A two-dimensional donor in a half disc: local-energy bounds

In effective atomic units, H = −½∇² − 1/r acts in the 2D continuum region r < 4, 0 < φ < π, with ψ = 0 at r = 4 and ψ = 0 on the flat part of the boundary. Bound E, the lowest level with the angular factor sin φ, from both sides. Levels are counted within that sector.

Bounds, including intermediate ones, are rounded outwards (lower ones down, upper ones up). Gaps and shortfalls come from the printed numbers.

Removing the wall at r = 4 lowers every level, to the Coulomb level n = 1 + 1/2 = 3/2, so E ≥ −1²/(2·1.5²) ≥ −0.2223. A share 0.7 of the kinetic energy holds −1/r above its level n = 3/2, −(2/9)/0.7. The other 0.3 sees the empty cavity, whose lowest level exceeds 0.4588, so E ≥ 0.3·0.4588 − (2/9)/0.7 ≥ −0.1799. The tangent 1/r ≤ (15/32)/r² + 8/15 turns the empty cavity's Bessel order 1 into 1/4. That function's first positive zero exceeds 2.78, so E ≥ 2.78²/32 − 8/15 ≥ −0.2919.

The angular factor is an eigenfunction of the angular Laplacian with eigenvalue −1. Put r = 4x and write the radial function as r f(x). On 0 < x < 1,
  Hf = [−x f″ − 3f′ − 8f]/(32x).
The boundary condition is f(1) = 0. If f > 0 inside, E lies between the extremes of the local energy e = Hf/f (Barta). For e to stay finite, f needs f′(0) = −(8/3)f(0) (the cusp) and f″(1) = −3f′(1).

For f = a₀ + a₁x + a₂x² + a₃x³ that means 8a₀ + 3a₁ = 0, a₀ + a₁ + a₂ + a₃ = 0 and 3a₁ + 8a₂ + 15a₃ = 0, so f = 21 − 56x + 51x² − 16x³ = (1 − x)(21 − 35x + 16x²). Then e = (5 − 16x)/(84 − 140x + 64x²), which is least at x = 1 and greatest at x = 0, so −1.375 ≤ E ≤ 5/84.

Degree 4 allows:
  f = (1 − x)(12 − 20x + 13x² − 3x³) = 12 − 32x + 33x² − 16x³ + 3x⁴,
  f′ = −32 + 66x − 48x² + 12x³,
  f″ = 66 − 96x + 36x²,
  32x·Hf = −8x − 24x² + 56x³ − 24x⁴,
  e = (−1 − 4x + 3x²)/(48 − 80x + 52x² − 12x³).
Expand both polynomials in x^j(1 − x)^(3 − j):
j | numerator | denominator | ratio
0 | −1 | 48 | −0.021
1 | −7 | 64 | −0.109
2 | −8 | 36 | −0.222
3 | −2 | 8 | −0.250
The denominators are positive, so f has no other zero and e is a weighted mean of the ratios. Rows 3 and 0, rounded outwards, prove −0.250 ≤ E ≤ −0.020.

Degree 8 does better:
  f = (1 − x)(1401 − 2335x + 2018x² − 1182x³ + 526x⁴ − 186x⁵ + 49x⁶ − 7x⁷) = 1401 − 3736x + 4353x² − 3200x³ + 1708x⁴ − 712x⁵ + 235x⁶ − 56x⁷ + 7x⁸,
  f′ = −3736 + 8706x − 9600x² + 6832x³ − 3560x⁴ + 1410x⁵ − 392x⁶ + 56x⁷,
  f″ = 8706 − 19200x + 20496x² − 14240x³ + 7050x⁴ − 2352x⁵ + 392x⁶,
  32x·Hf = −4936x + 13176x² − 15392x³ + 11256x⁴ − 5584x⁵ + 1648x⁶ − 112x⁷ − 56x⁸,
  e = (−617 + 1030x − 894x² + 513x³ − 185x⁴ + 21x⁵ + 7x⁶)/(5604 − 9340x + 8072x² − 4728x³ + 2104x⁴ − 744x⁵ + 196x⁶ − 28x⁷).
Expand both polynomials in x^j(1 − x)^(7 − j):
j | numerator | denominator | ratio
0 | −617 | 5604 | −0.110100
1 | −3289 | 29888 | −0.110044
2 | −7671 | 69716 | −0.110032
3 | −10102 | 91672 | −0.110197
4 | −8068 | 73252 | −0.110140
5 | −3903 | 35504 | −0.109931
6 | −1063 | 9656 | −0.110087
7 | −125 | 1136 | −0.110035
Rows 3 and 5, rounded outwards, prove −0.110198 ≤ E ≤ −0.109931. Subdivision sharpens that to −0.110100 ≤ E ≤ −0.110035, with e least at x = 0.

The next level in the sector is Δ ≈ 0.966 higher. Polynomials fitted to flatten e about a numerical solution's energy, checked exactly, give:
degree | lower | upper | gap/Δ | seconds
5 | −0.117 | −0.102 | 0.016 | 0.007
7 | −0.110132 | −0.110033 | 1.0e-4 | 0.01
9 | −0.11008249 | −0.11008208 | 4.2e-7 | 0.01

At E ≈ −0.1101 the eigenfunction's series begins 1 − 2.67x + 3.11x² − 2.28x³ + 1.22x⁴ − 0.508x⁵, and f/1401 begins 1 − 2.67x + 3.11x² − 2.28x³ + 1.22x⁴ − 0.508x⁵. The printed f of degree 8 has ⟨r⟩ ≈ 1.886, against 1.886 for the eigenfunction (both uncertified). Its bounds are 6.7e-5 Δ apart, while its mean energy agrees with E to 1e-8 Δ. The comparison bounds fall short of the best upper bound by 0.12 Δ (free atom), 0.072 Δ (shared kinetic energy) and 0.19 Δ (inverse-square tangent).

Local-energy bounds on the same level with ∂ψ/∂r = −σψ at r = 4:
σ | lower | upper
0 | −0.28660 | −0.28659
0.2 | −0.24964 | −0.24963
2 | −0.15333 | −0.15332
∞ (ψ = 0) | −0.11009 | −0.11008